Temple and Schur bounds for Cu₄Ni as a fan of 3 triangles

Sites 1, 2, 3, 4 are Cu²⁺ (s = 1/2); site 5 is Ni²⁺ (s = 1). H = Σ J Sᵢ·Sⱼ over 7 bonds (model values, cm⁻¹):
J = 60 on 4–5
J = 40 on 2–5, 3–5
J = 35 on 1–5
J = 20 on 2–3, 3–4
J = −10 on 1–2
Bound E(S), the lowest energy of total spin S, and find the ground state's spin.

Bounds are rounded outwards (lower ones down, upper ones up), and the squared elements w and the terms of Schur's sum are rounded up. Errors and differences come from the printed numbers.

With S(…) summing spins, H is H₀ = 20 S(2,4)·S₃ + 40 S(1,2,3,4)·S₅ plus V = −10 S₁·S₂ − 5 S₁·S₅ + 20 S₄·S₅. If S(2,4), S(2,3,4) and S(1,2,3,4) have spins a, b and c, H₀ has Kambe's levels ε = −10 a(a+1) + 10 b(b+1) − 20 c(c+1) + 20 S(S+1) − 47.5. Piece by piece,
  −10 S₁·S₂ ≥ −10×(1/2)×(1/2) = −2.5
  −5 S₁·S₅ ≥ −5×(1/2)×1 = −2.5
  20 S₄·S₅ ≥ −20×(1/2)×(1 + 1) = −20
So V ≥ −2.5 − 2.5 − 20 = −25.

By Weyl, a sector's nth level is at least its nth ε − 25; ρ is this bound for n = 2. Its first Kambe state has ⟨H⟩ = η ≥ E, where each bond of V adds J × projection factors × the dot product of the groups it joins. V's squared elements w to other states follow from 6j symbols, and only nonzero ones are listed. Temple gives E ≥ η − Σw/(ρ − η) if η < ρ. The Schur complement gives E ≥ L if L < ρ and Σ w/(ε − 25 − L) ≤ η − L.

S = 1, 6 multiplets: (a, b, c) = (1, 3/2, 2) at ε = −110, (1, 1/2, 1) at −60, (0, 1/2, 1) at −40, (1, 3/2, 1) at −30, …
  η = −110 − 10×(1/3)×(3/4) − 5×(1/4)×(−3) + 20×(1/4)×(−3) = −123.75, and ρ = −85.
  To (1, 1/2, 1) at −60: w = 20²×5/72 < 27.78
  To (0, 1/2, 1) at −40: w = 20²×5/24 < 83.34
  To (1, 3/2, 1) at −30: w = (−3×5 − 20)²×5/144 < 42.54
  Temple: E ≥ −123.75 − 153.66/38.75 ≥ −127.72.
  Schur: L = −126.38 works, as 27.78/41.38 + 83.34/61.38 + 42.54/71.38 ≤ 0.672 + 1.358 + 0.596 = 2.626 ≤ 2.63.

S = 0, 3 multiplets: (a, b, c) = (1, 1/2, 1) at ε = −100, (0, 1/2, 1) at −80, (1, 3/2, 1) at −70.
  η = −100 − 10×(2/3)×(1/4) − 5×(1/2)×(−2) + 20×(1/3)×(−2) = −110, and ρ = −105.
  To (0, 1/2, 1) at −80: w = (−10 + 4×20)²×1/48 < 102.1
  To (1, 3/2, 1) at −70: w = (−10 − 20)²×1/18 = 50
  Temple: E ≥ −110 − 152.1/5 ≥ −140.42, worse than Weyl's −125.
  Schur: L = −119.24 works, as 102.1/14.24 + 50/24.24 ≤ 7.17 + 2.063 = 9.233 ≤ 9.24.

Diagonalization certifies −125.51346 ≤ E(1) ≤ −125.51345. Errors from that upper end, relative to η − E ≈ −123.75 + 125.51345 = 1.76345, with Schur and Ritz keeping the lowest Kambe states exactly:
  Weyl: ≥ −135 (538%)
  Temple: ≥ −127.72 (125%)
  1 state: ≥ −126.38 (49%), ≤ −123.75 (100%)
  2 states: ≥ −126.03 (29%), ≤ −124.22 (73%)
  3 states: ≥ −125.63 (6.6%), ≤ −125.09 (24%)
  5 states: ≥ −125.51396 (0.029%), ≤ −125.5115 (0.11%)
Second-order perturbation theory, −123.75 − 27.78/50 − 83.34/70 − 42.54/80 ≈ −126.03, is too low by 29% of η − E.

For other spins Weyl gives E(2) ≥ −55 from (1, 3/2, 2), E(3) ≥ 65 from (1, 3/2, 2). So S = 1 is lowest, by between −119.24 + 125.51345 = 6.27345 and −110 + 125.51346 = 15.51346 cm⁻¹.